Classical Heisenberg spins on the diamond lattice, with J₁, J₄ and J₅

The infinite diamond lattice has sites (0,0,0), (1,1,1), repeated with periods (2,2,0), (2,0,2) and (0,2,2), with metric R² = x² + y² + z². Each site has a classical unit vector S in three dimensions, and H = Σ J Sᵢ·Sⱼ, counting each pair once, with couplings labelled by symmetry class.

class | R² | example | pairs per site
1 | 3 | (0,0,0) to (1,1,1) | 2
4 | 16 | (0,0,0) to (4,0,0) | 3
5 | 19 | (0,0,0) to (3,3,1) | 6

Bound the ground-state energy per site, E₀, for (J₁, J₄, J₅) = (3, −1, −1), (6, 2, 1), (−20, 1, −2) and (−4, 3, 1).

Decimal bounds are rounded outwards (lower ones down, upper ones up). Gaps come from the printed bounds.

The Luttinger–Tisza method relaxes |S| = 1 on every site to ⟨|S|²⟩ = 1 on average. The energy is then a quadratic form in Fourier modes, so E₀ ≥ min λ(k), where λ is the lowest eigenvalue of Λ = ½ Σ J e^(ik·r), summed over the separations r from one sublattice to another. Here k·r = ux + vy + wz, and the sublattices are those of (0,0,0) and (1,1,1). The nonzero upper entries are
Λ₁₁ = Λ₂₂ = J₄(cos 4u + cos 4v + cos 4w)
Λ₁₂ = 2J₁(cos u cos v cos w − i sin u sin v sin w) + 2J₅(cos 3u cos 3v cos w − i sin 3u sin 3v sin w + cos 3u cos v cos 3w − i sin 3u sin v sin 3w + cos u cos 3v cos 3w − i sin u sin 3v sin 3w)

Symmetric points of the zone, with some exact eigenvalues, are:
k₁ = (0°, 0°, 0°): 3J₄ − 2J₁ − 6J₅, 2J₁ + 3J₄ + 6J₅
k₂ = (90°, 0°, 0°): 3J₄ (×2)
k₃ = (90°, 45°, 0°): J₄ (×2)
k₄ = (45°, 45°, 45°): −J₁ − 3J₄ − 3J₅, J₁ − 3J₄ + 3J₅

For (3, −1, −1), in terms of each class's mean C = ⟨Sᵢ·Sⱼ⟩, the energy per site is E = 6C₁ − 3C₄ − 6C₅ ≥ −15. A squared sum of the spins a, b, c, … of a cluster is never negative, and averaging it over the cluster's symmetry images constrains these means. Brackets give the classes of its pairs. Elaborate squares can do better than simple ones, but are listed only where they match the best bound from λ.
On the 5-site cluster a (1,−1,−1), b (0,0,0), c (−2,2,0), d (−2,0,2), e (0,2,2) [ab in class 1; bc, bd, be, cd, ce, de in a further class 2, with R² = 8; ac, ad, ae in 5], ⟨|2a + b − c − d − e|²⟩ = 8 + 4C₁ − 12C₅, so L₁ = 2 + C₁ − 3C₅ ≥ 0.
On the 4-site cluster a (0,0,0), b (2,2,0), c (−1,−1,1), d (3,3,1) [ac, bd in 1; ab in 2; ad, bc in 5; cd in a further class 8, with R² = 32], ⟨|a − b + c − d|²⟩ = 4 + 4C₁ − 4C₅ − 2C₂ − 2C₈, so 2 + 2C₁ − 2C₅ − C₂ − C₈ ≥ 0. On the square a (0,0,0), b (4,0,0), c (0,4,0), d (4,4,0) [ab, ac, bd, cd in 4; ad, bc in 8], ⟨|b + c − a − d|²⟩ = 4 − 8C₄ + 4C₈, so 1 − 2C₄ + C₈ ≥ 0. On a (2,−2,0), b (0,0,0), c (4,0,0), d (2,2,0), e (1,−1,3), f (3,1,3) [ab, ac, bd, cd, ef in 2; ae, be, cf, df in a further class 3, with R² = 11; ad, bc in 4; af, bf, ce, de in 5], ⟨|c + d + f − a − b − e|²⟩ = 6 − 4C₄ − 8C₅ − 2C₂ + 8C₃, so 3 − 2C₄ − 4C₅ − C₂ + 4C₃ ≥ 0. On a (1,−1,−1), b (0,0,0), c (4,0,0), d (2,2,0), e (1,1,1), f (2,0,2) [ab, be, de, ef in 1; ae, bd, bf, cd, cf, df in 2; ac, ad, af, ce in 3; bc in 4], ⟨|a + 2b − c + d + 2e + f|²⟩ = 12 + 20C₁ − 4C₄ + 10C₂ − 2C₃, so 6 + 10C₁ − 2C₄ + 5C₂ − C₃ ≥ 0. Adding these four with weights 19, 19, 1 and 4 cancels C₂, C₃ and C₈ and leaves 84 + 78C₁ − 48C₄ − 42C₅ ≥ 0, or L₂ = 14 + 13C₁ − 8C₄ − 7C₅ ≥ 0. So E + 15/2 = (9/8)L₁ + (3/8)L₂ ≥ 0.
In floating point, λ = −3, −3, −1, 3 at the symmetric points. The least found is −15/2, at k = (60°, 0°, 0°).
Coplanar spins at azimuth k·r + φ on the site at r (one φ for each sublattice), with k = (60°, 0°, 0°), φ = (0°, 180°), all at polar angle 90° (as whenever none is given), have C = (−1/2, 1/2, 1/2) and E = −15/2. So E₀ = −15/2. Relative to the size of the upper bound, the gaps were 100% (bonds) and 0 (squares). The lower bound used only ⟨|S|²⟩ = 1, so it holds for every mode. The uniform mode has eigenvalue −3, so at magnetization M, E ≥ −15/2 + (9/2)M², and a field h ≥ 9, which adds −hM, saturates the spins.

For (6, 2, 1), E = 12C₁ + 6C₄ + 6C₅ ≥ −24.
On a (2,0,−2), b (1,3,−1), c (0,0,0), d (4,0,0), e (2,2,0), f (1,1,1) [be, cf, ef in 1; ac, ad, ae, bf, ce, de in 2; ab, af, bc, df in 3; cd in 4; bd in 5], ⟨|b + c + d + e + f − a|²⟩ = 6 + 6C₁ + 2C₄ + 2C₅, so L₃ = 3 + 3C₁ + C₄ + C₅ ≥ 0.
On the sites of L₁, ⟨|2a − b + c + d + e|²⟩ = 8 − 4C₁ + 12C₅, so L₄ = 2 − C₁ + 3C₅ ≥ 0. So E + 78/5 = (21/5)L₃ + (3/5)L₄ + (9/5)(1 + C₄) ≥ 0.
Here λ = −12, 6, 2, −15 at the symmetric points. The least found is −15, at k₄. A grid of N steps along each reciprocal period misses at most B(2π/N)²/8, where B sums bounds on Λ's second derivatives in those phases. With B = 369/8, the grids N = 8, 64, 8192 (refined only where needed, in interval arithmetic) each have the least λ = −15, and so prove E₀ ≥ −18.6, −15.056, −15.0001, in 0.2 s.
Collinear spins with k = (45°, 45°, 45°), φ = (0°, −135°) have C = (−1/2, −1, −1/2) and E = −15. So −15.0001 ≤ E₀ ≤ −15. The gaps were 60% (bonds), 4.0% (squares) and 0.00067% (Luttinger–Tisza, all from the grid and rounding).

For (−20, 1, −2), E = −40C₁ + 3C₄ − 12C₅ ≥ −55.
On a (2,−2,0), b (0,0,0), c (4,0,0), d (1,1,1), e (2,0,2) [bd, de in 1; ab, ac, ae, be, ce in 2; ad, cd in 3; bc in 4], ⟨|a − b − c + 3d − 2e|²⟩ = 16 − 18C₁ + 2C₄, so L₅ = 8 − 9C₁ + C₄ ≥ 0. So E + 49 = 3L₅ + 13(1 − C₁) + 12(1 − C₅) ≥ 0.
Here λ = −49, 3, 1, −29 at the symmetric points. The least found is −49, at k₁.
Collinear spins with k = (0°, 0°, 0°), φ = (0°, 0°) have C = (1, 1, 1) and E = −49. So E₀ = −49. The gaps were 12% (bonds) and 0 (squares).

For (−4, 3, 1), E = −8C₁ + 9C₄ + 6C₅ ≥ −23. Better, E + 53/3 = 2L₄ + (2/3)L₅ + (25/3)(1 + C₄) ≥ 0.
Here λ = 7, 9, 3, −10 at the symmetric points. The least found is −11.3733, at k = (36.5°, 36.5°, 36.5°). With B = 423/8, the grids N = 8, 64, 8192 have the least λ = −11.1392, −11.3732, −11.3733, and so prove E₀ ≥ −15.3, −11.437, −11.3734, in 0.5 s.
Coplanar spins with k = (36.5°, 36.5°, 36.5°), φ = (0°, −22.3°) have C = (0.40073, −0.82904, −0.11769) and E ≤ −11.3733. So −11.3734 ≤ E₀ ≤ −11.3733. The gaps were 102% (bonds), 55% (squares) and 0.00088% (Luttinger–Tisza, all from the grid and rounding).